Necessary and sufficient conditions for the well r²e^(−r) + 4e^(−4r) to bind

In the continuum in three dimensions, H = −∇² − g v(r) (ħ = 1, mass ½), with v(r) = r²e^(−r) + 4e^(−4r). For angular momenta ℓ = 0, 1, 2, 5, 6, 7 and 12, bound the coupling at which the first bound state appears.

Bounds and their coefficients are rounded outwards (lower bounds down, sufficient couplings up). The table of lower bounds and the errors come from the printed numbers.

With t = ln r and λ = ℓ + ½, a sector binds exactly when some w(t), which stands for √r times the radial function, has ∫(w′² + λ²w²) dt < g∫q w² dt, where q = r²v. Hölder's inequality and the sharp Sobolev inequality on the line then require g^p I(p) ≥ C(2λ)^(2p−1), with I(p) = ∫q^p dt and C = p^p Γ(p)²/((p − 1)^(p−1) Γ(2p)) (Glaser–Martin–Grosse–Thirring). p = 1 is Bargmann's condition.

I(1) = ∫ [r³e^(−r) + 4r e^(−4r)] dr = 6 + 1/4 = 25/4 = 6.25, so g ≥ 8λ/25
I(5/4) = ∫ r^(3/2) (r²e^(−r) + 4e^(−4r))^(5/4) dr ≈ 8.03766, so g ≥ 0.48669λ^(6/5)
I(3/2) = ∫ r²(r²e^(−r) + 4e^(−4r))^(3/2) dr ≈ 10.6630, so g ≥ 0.52714λ^(4/3)
I(2) = ∫ [r⁷e^(−2r) + 8r⁵e^(−5r) + 16r³e^(−8r)] dr = 315/16 + 192/3125 + 3/128 = 7908951/400000 ≈ 19.7724, so g ≥ 0.51936λ^(3/2)
I(3) = ∫ [r¹¹e^(−3r) + 12r⁹e^(−6r) + 48r⁷e^(−9r) + 64r⁵e^(−12r)] dr = 492800/6561 + 35/486 + 8960/1594323 + 5/1944 ≈ 75.1907, so g ≥ 0.45749λ^(5/3)
I(4) = ∫ [r¹⁵e^(−4r) + 16r¹³e^(−7r) + 96r¹¹e^(−10r) + 256r⁹e^(−13r) + 256r⁷e^(−16r)] dr ≈ 304.618, so g ≥ 0.41072λ^(7/4)
I(6) = ∫ [r²³e^(−6r) + 24r²¹e^(−9r) + 240r¹⁹e^(−12r) + 1280r¹⁷e^(−15r) + 3840r¹⁵e^(−18r) + 6144r¹³e^(−21r) + 4096r¹¹e^(−24r)] dr ≈ 5457.13, so g ≥ 0.35558λ^(11/6)
p → ∞ is Hardy's bound. q peaks at r ≈ 4.00, where dq/dr = −r³(r − 4)e^(−r) − 8r(2r − 1)e^(−4r) vanishes, and q ≤ 4.6889 gives g ≥ 0.21326λ².

The resulting lower bounds on g are:
ℓ | p = 1 | 5/4 | 3/2 | 2 | 3 | 4 | 6 | ∞
0 | 0.160 | 0.2118 | 0.2091 | 0.183 | 0.144 | 0.122 | 0.0997 | 0.0533
1 | 0.480 | 0.791 | 0.905 | 0.9541 | 0.899 | 0.835 | 0.747 | 0.479
2 | 0.800 | 1.46 | 1.78 | 2.052 | 2.106 | 2.041 | 1.90 | 1.33
5 | 1.76 | 3.76 | 5.11 | 6.69 | 7.84 | 8.112 | 8.095 | 6.45
6 | 2.08 | 4.59 | 6.39 | 8.60 | 10.35 | 10.86 | 10.997 | 9.01
7 | 2.40 | 5.46 | 7.73 | 10.6 | 13.1 | 13.96 | 14.296 | 11.9
12 | 4.00 | 10.0 | 15.2 | 22.9 | 30.8 | 34.1 | 36.47 | 33.3

Martin's s-wave condition is g² ∫v dr ∫r²v dr ≥ 1. Here ∫v dr = 2 + 1 = 3 and ∫r²v dr = 24 + 1/8 = 193/8 = 24.125, so g ≥ 0.117.

Any trial w gives a sufficient coupling, the left side's integral over the right's. Calogero's has a kink at r = R, and the Sobolev optimizers are smooth.
ℓ = 0: √min(r/R, R/r) with R = 3.7 gives 1/4.1748, or 0.240. √sech(ln(r/3.6)) gives (3π/8)/5.42940, or 0.2170.
ℓ = 1: min(r/R, R/r)^(3/2) with R = 3.9 gives 3/2.4224, or 1.239. sech(3 ln(r/3.8)/2) gives 4/4.17372, or 0.95838.
ℓ = 2: min(r/R, R/r)^(5/2) with R = 3.9 gives 5/1.6612, or 3.01. sech²(5 ln(r/3.8)/4) gives 8/3.75909, or 2.1282.
ℓ = 5: min(r/R, R/r)^(11/2) with R = 4 gives 11/0.82663, or 13.31. sech³(11 ln(r/3.9)/6) gives (704/35)/2.45913, or 8.180.
ℓ = 6: min(r/R, R/r)^(13/2) with R = 4 gives 13/0.70531, or 18.5. sech⁵(13 ln(r/3.9)/10) gives (6656/231)/2.61286, or 11.028.
ℓ = 7: min(r/R, R/r)^(15/2) with R = 4 gives 15/0.61457, or 24.5. sech⁵(3 ln(r/3.9)/2) gives (2560/77)/2.32400, or 14.3059.
ℓ = 12: min(r/R, R/r)^(25/2) with R = 4 gives 25/0.37275, or 67.1. sech⁸(25 ln(r/4)/16) gives (163840/2431)/1.81358, or 37.162.

A validated node count gives the true thresholds, and relative errors are measured from the middle of its interval. The table has them for the better upper bound and for the best finite p above. Its last columns share out the latter's loss, unless that is negligible, between the two inequalities, in the true state (uncertified).
ℓ | between | upper bound's error | p | its error | Hölder's share | Sobolev's
0 | 0.21459 and 0.21460 | 1.1% | 5/4 | 1.3% | 80% | 20%
1 | 0.957535 and 0.957536 | 0.088% | 2 | 0.36% | 84% | 16%
2 | 2.11979 and 2.11980 | 0.40% | 3 | 0.65% | 64% | 36%
5 | 8.1518 and 8.1519 | 0.35% | 4 | 0.49% | 57% | 43%
6 | 11.0140 and 11.0141 | 0.13% | 6 | 0.15% | 58% | 42%
7 | 14.30242 and 14.30243 | 0.024% | 6 | 0.045% | 70% | 30%
12 | 37.1403 and 37.1404 | 0.058% | 6 | 1.8% | 53% | 47%